A band-filling lower bound for the Kondo lattice model on the NbO net at n = 1

Spin-½ electrons move on an infinite three-dimensional lattice with sites A, B and C in each cell. Each site i also has a localized spin ½, labelled i′. Each cell's bonds, with the far end's cell offset in brackets, are B–A(1,0,0), C–A(1,0,0), A–B(0,1,0), C–B(0,1,0), A–C(0,0,1), B–C(0,0,1). Each site has four bonds.

  H = −Σ_bonds t T_ij + Σ_sites J_K S_i·S_i′,

with T_ij = Σ_σ (c†_iσ c_jσ + h.c.), n_i = n_i↑ + n_i↓ and S_i the spin at i. Here t = 1 and J_K = 4. There is n = 1 electron per site, and e is the ground-state energy per site. How well does Pauli's principle for composite fermions bound e?

Bounds are rounded outwards (lower ones down, upper ones up). Gaps and percentages come from the printed numbers.

All sites are equivalent, so a ground state averaged over lattice symmetries and spin rotations has ⟨n_iσ⟩ = 1/2. Let F_i = (S_i′·σ)c_i, with σ the Pauli matrices, and y = S_i·S_i′. Summed over spin, c†F = 2y and F†F = (3/4)n_i − 2y. The mean anticommutators are 1 for c and 3/4 − 2⟨y⟩ for F, with no cross term, and ⟨y⟩ ≥ −3/4 makes the latter at most 9/4. For any μ and λ, H − (μ − 3λ/4)N is a quadratic form in (c, F), and each level ε of the hopping matrix gives it the block [[ε − μ, 1 + λ/2], [1 + λ/2, λ]]. Since 0 ≤ A†A ≤ {A, A†} for any sum A of these operators, the matching block of occupations lies between 0 and diag(1, 9/4). Its least energy f is the sum of the negative eigenvalues of that diagonal matrix times the form's block. They solve E² − τE + D = 0, with τ the product's trace and D its determinant. With both spins,
  e ≥ μ − 0.75λ + 2 avg f(ε),
where avg is the mean over the levels.

At wave vector k the levels solve ε³ − (6 + 2 cos(k₁ + k₂) + 2 cos(k₁ + k₃) + 2 cos(k₂ + k₃))ε + 4 cos k₁ + 4 cos k₂ + 4 cos k₃ + 4 cos(k₁ + k₂ + k₃) = 0. Let w sum the products of t over the walks of j steps from A to each site. By j:
    1: 1 on B(−1,0,0), C(−1,0,0), C(0,0,1), B(0,1,0). Σw² = 4.
    2: 4 on A; 1 on A(−1,−1,0), C(−1,−1,0), A(−1,0,−1), B(−1,0,−1), C(−1,0,1), B(−1,1,0), B, C, B(0,1,1), C(0,1,1), A(1,0,1), A(1,1,0). Σw² = 28.
    3: 7 on 4 sites; 2 on 8 sites; 1 on 20 sites. Σw² = 248.
    4: 28 on A; 12 on 8 sites; 10 on 4 sites; 4 on A(0,−1,−1), A(0,1,1); 3 on 16 sites; 2 on 4 sites; 1 on 28 sites. Σw² = 2556.
    5: 62 on 4 sites; 30 on 8 sites; 18 on 16 sites; 13 on 4 sites; 4 on 32 sites; 2 on 24 sites; 1 on 20 sites. Σw² = 29064.
    6: 248 on A; 140 on 8 sites; 111 on 4 sites; 72 on A(0,−1,−1), A(0,1,1); 56 on 16 sites; 40 on 4 sites; 28 on 8 sites; 23 on 16 sites; 16 on 4 sites; 8 on 8 sites; 6 on 32 sites; 5 on 16 sites; 4 on A(0,−2,−2), A(0,2,2); 3 on 8 sites; 2 on 16 sites; 1 on 28 sites. Σw² = 352552.
The moment M_j = avg ε^j is (−1)^j w at the start, and M_2j = Σw². So M_2 = 4, M_4 = 28, M_6 = 248 and M_8 = 2556, and odd ones vanish.

A site's |t| add up to 4, so x = ε/4 lies in [−1, 1], and any polynomial p(x) ≤ f there gives a bound. It suffices that p ≤ 0, p ≤ τ and p² − τp + D ≥ 0, which exact root isolation confirms. The mean of x^j is M_j/4^j, shown rounded where it is long.
  μ = −0.8, λ = 0.3: τ = ε + 1.475, D = 0.675ε − 2.435625, p = −1.003x² + 1.937x − 1.007, and −1.025 + 2(−1.007 − 1.003 × 0.25) gives e ≥ −3.5405.
  μ = −0.7, λ = 0.3: τ = ε + 1.375, D = 0.675ε − 2.503125, p = 0.174x⁴ − 0.018x³ − 1.104x² + 1.99x − 1.043, and −0.925 + 2(−1.043 − 1.104 × 0.25 + 0.174 × 0.10938) gives e ≥ −3.5250.
  μ = −0.7, λ = 0.4: τ = ε + 1.6, D = 0.9ε − 2.61, p = −0.268x⁶ − 0.17x⁵ + 0.332x⁴ + 0.018x³ − 1.097x² + 2.103x − 1.005, and −1 + 2(−1.005 − 1.097 × 0.25 + 0.332 × 0.10938 − 0.268 × 31/512) gives e ≥ −3.5184.
For the last, with each entry rounded from its exact value:
ε | τ | D | roots | f | p
−4 | −2.400 | −6.210 | −3.966, 1.566 | −3.966 | −3.989
−3 | −1.400 | −5.310 | −3.108, 1.708 | −3.108 | −3.109
−2 | −0.400 | −4.410 | −2.310, 1.910 | −2.310 | −2.311
−1 | 0.600 | −3.510 | −1.597, 2.197 | −1.597 | −1.598
0 | 1.600 | −2.610 | −1.003, 2.603 | −1.003 | −1.005
1 | 2.600 | −1.710 | −0.544, 3.144 | −0.544 | −0.546
2 | 3.600 | −0.810 | −0.212, 3.812 | −0.212 | −0.214
3 | 4.600 | 0.090 | 0.020, 4.580 | 0 | −0.020
4 | 5.600 | 0.990 | 0.183, 5.417 | 0 | −0.087

Upper bounds come from trial states. Uncorrelated sites, filled at random so as to minimize just the on-site terms, have energy −3. A Fermi sea among frozen local spins (hardly any net spin) gives e ≤ −2.0927. Separate rods holding 2/3 of the bonds, in matrix-product states of bond dimension 120, give e ≤ −3.2256. A gap is the distance from a lower bound to −3.2256, relative to the energy −3 + 3.2256 = 0.2256 gained over the uncorrelated sites.

Higher degrees use longer walks:
highest degree allowed | μ | λ | lower bound | gap | seconds
2 | −0.8 | 0.3 | −3.5405 | 140% | 0.2
4 | −0.7 | 0.3 | −3.5250 | 133% | 0.2
6 | −0.7 | 0.4 | −3.5184 | 130% | 0.2
8 | −0.73 | 0.36 | −3.5116 | 127% | 0.2
12 | −0.74 | 0.36 | −3.5109 | 126% | 0.3
16 | −0.75 | 0.37 | −3.5104 | 126% | 0.4
24 | −0.76 | 0.37 | −3.5100 | 126% | 0.9

Bounding the two parts of H separately gives −1.7620 for the free band (at degree 24) and −3 for the on-site term, or −4.7620 together, a gap of 681%. The table's last row closes 81% of that. With λ = 0, which leaves out the identity for F†F, degree 24 gives −3.5758 in place of −3.5100.

Anderson's bound instead spreads one cell of H over equivalent terms of an operator h on the sites A000 B000 C001 B011, numbered from 1, and takes its lowest level over all particle numbers. Sites are named by position, so B100 is site B of cell (1,0,0). The best weights round to
  h = −6(T_13 + T_23 + T_34)/3 + 0.31(S_1·S_1′ + S_2·S_2′ + S_4·S_4′)/3 + 11.69 S_3·S_3′.
With 0, 1, 2, … electrons the lowest levels are about 0.00, −9.97, −10.38, −10.44, −10.510, −10.44, −10.38, −9.97, 0.00. The proved minimum gives e ≥ −10.5101/3 ≥ −3.5034.
Below, J_K varies, and new upper bounds are from mean-field states or uncorrelated sites.
J_K | separate parts | degree 24 | cluster | upper bound
1 | −2.5120 | −1.9510 | −2.3604 | −1.7790
2 | −3.2620 | −2.3638 | −2.5620 | −1.8568
4 | −4.7620 | −3.5100 | −3.5034 | −3.2256
8 | −7.7620 | −6.2565 | −6.2288 | −6.0000
16 | −13.7620 | −12.1221 | −12.1118 | −12.0000
The cluster beats the degree-24 bound at J_K = 4, 8 and 16.

Result: −3.5034 ≤ e ≤ −3.2256, a gap of 123%. The lower bound comes from the cluster, as worked above.